Replacing the long-range repulsion in a C₁₂H₁₂ hydrocarbon with one square by a short-range lower bound

The molecule is C₁₂H₁₂, with the SMILES C=CC=CC=CC(=C)C1=CC=C1. Its 12 carbons, numbered in that order, have one π orbital each, and the 12 bonds are 1–2–…–8, 9–10–11–12, 7–9 and 9–12. The Hamiltonian is H = −t Σ hᵢⱼ + U Σ nᵢ↑nᵢ↓ + Σ Vᵢⱼ(nᵢ − 1)(nⱼ − 1), where hᵢⱼ = Σσ (c†ᵢσ cⱼσ + h.c.) hops along a bond. Here t = 2.4 eV and U = 11.13 eV. The geometry is idealized as flat, with bonds of 1.4 Å, regular rings, radial bonds from the rings and 120° angles in the chains; 1–2–3–4, 2–3–4–5, 3–4–5–6, 4–5–6–7, 5–6–7–9 and 6–7–9–10 are trans. The last sum has each pair of atoms once. At r Å apart, Vᵢⱼ is the Mataga–Nishimoto form U/(1 + Ur/14.4) rounded to 0.01 eV, which at the shortest distances gives 5.35 eV at 1.40 Å, 4.40 eV at 1.98 Å and 3.87 eV at 2.425 Å.

E₀ is the lowest energy of this finite Pariser–Parr–Pople model with 12 π electrons. How much of the repulsion can a short-range model keep, while staying below it as an operator?

Bounds are rounded outwards (lower ones down, upper ones up), and the uniform repulsion W is rounded down. Errors come from the printed numbers.

Up to one-body terms the repulsion is ½Σᵢⱼ Vᵢⱼnᵢnⱼ, with Vᵢᵢ = U. Some of its rows are:
atom 1: 11.13, 5.35, 3.87, 2.88, 2.34, 1.95, 1.68, 1.65, 1.47, 1.29, 1.24, 1.39
atom 2: 5.35, 11.13, 5.35, 3.87, 2.88, 2.34, 1.95, 1.87, 1.68, 1.45, 1.39, 1.59
atom 3: 3.87, 5.35, 11.13, 5.35, 3.87, 2.88, 2.34, 2.27, 1.95, 1.65, 1.56, 1.79
atom 4: 2.88, 3.87, 5.35, 11.13, 5.35, 3.87, 2.88, 2.62, 2.34, 1.92, 1.82, 2.16
atom 5: 2.34, 2.88, 3.87, 5.35, 11.13, 5.35, 3.87, 3.52, 2.88, 2.29, 2.09, 2.49
atom 6: 1.95, 2.34, 2.88, 3.87, 5.35, 11.13, 5.35, 3.87, 3.87, 2.83, 2.59, 3.28

Put xᵢ = nᵢ − 1, so that Σxᵢ = 0; all eigenvalues below are on such neutral vectors. If V − W is positive semidefinite on them, dropping ½x·(V − W)x can only lower the energy. This is Onsager's argument, and it leaves the repulsion W and a one-body potential. The simpler model's ground state, tried in the full H, also gives an upper bound. A uniform on-site W can be as large as V's least eigenvalue, 4.557 eV, whose charge pattern is (0.001, −0.001, 0.02, −0.05, 0.15, −0.29, 0.53, −0.20, −0.55, 0.32, −0.24, 0.32). With W = 4.55 eV, the dropped term's mean in H's numerical ground state is spread over V's eigenvectors as follows.

eigenvalue v | ⟨x²⟩ along it | ½(v − 4.55)⟨x²⟩
4.557 | 0.4649 | 0.002
4.947 | 0.4856 | 0.096
5.058 | 0.4593 | 0.117
5.339 | 0.4052 | 0.160
5.915 | 0.3724 | 0.254
6.488 | 0.2426 | 0.235
6.808 | 0.2665 | 0.301
7.429 | 0.2140 | 0.308
9.403 | 0.1224 | 0.297
12.772 | 0.0671 | 0.276
19.656 | 0.0234 | 0.177

A small semidefinite program then chooses, for each of three ranges, a W that is positive semidefinite on neutral vectors and makes that mean nearly least, and V − W ⪰ 0 is checked exactly after rounding. The longest-ranged W is not shown. The table has each entry where some W isn't 0.

atom or pair | V | W on-site | W up to one bond
1 | 11.13 | 6.22 | 7.79
2 | 11.13 | 4.66 | 6.40
3 | 11.13 | 4.55 | 5.35
4 | 11.13 | 5.63 | 6.13
5 | 11.13 | 3.66 | 5.80
6 | 11.13 | 6.15 | 5.60
7 | 11.13 | 2.78 | 6.46
8 | 11.13 | 7.14 | 7.36
9 | 11.13 | 5.43 | 5.06
10 | 11.13 | 3.45 | 6.26
11 | 11.13 | 6.10 | 7.59
12 | 11.13 | 3.43 | 6.38
1–2 | 5.35 | 0 | 1.51
2–3 | 5.35 | 0 | 0.45
3–4 | 5.35 | 0 | 0.46
4–5 | 5.35 | 0 | 0.77
5–6 | 5.35 | 0 | 0.37
6–7 | 5.35 | 0 | 0.76
7–8 | 5.35 | 0 | 1.35
7–9 | 5.35 | 0 | 0.67
9–10 | 5.35 | 0 | 0.20
9–12 | 5.35 | 0 | 0.23
10–11 | 5.35 | 0 | 1.30
11–12 | 5.35 | 0 | 1.40

Each interacting model's energy is certified by Barta's inequality in Lieb's cone of spin-reflection-positive states, in about 6.6 s. The best determinant found, which breaks spin symmetry with |n↑ − n↓| up to 0.76, gives −18.537 eV, which is 2.128 eV above the last row's upper bound. Errors are measured from that bound, as shares of this correlation energy.

W | largest eigenvalue of V − W | dropped term's mean in H's state | Σ⟨nᵢ↑nᵢ↓⟩ in the simpler model | E₀ ≥ | E₀ ≤ | lower bound's error
none (Hartree) | 19.66 | 9.328 | degenerate | −33.728 | – | 614%
uniform on-site | 15.11 | 2.223 | 1.86 | −23.202 | −20.271 | 119%
on-site | 14.87 | 1.718 | 1.78 | −22.631 | −20.345 | 92%
up to one bond | 11.91 | 0.706 | 1.66 | −21.432 | −20.591 | 36%
up to two bonds | 7.36 | 0.368 | 1.61 | −21.051 | −20.645 | 18%
all of V | 0.00 | 0.000 | 1.56 | −20.666 | −20.665 | –

Cutting V off in the fluctuations x, while keeping the one-body potential, isn't safe. Taking U alone or U and the bonds' Vᵢⱼ as W leaves least eigenvalues of −6.57 and −7.93 eV in V − W, and gives energies of about −14.426 and −20.592 eV, both above E₀.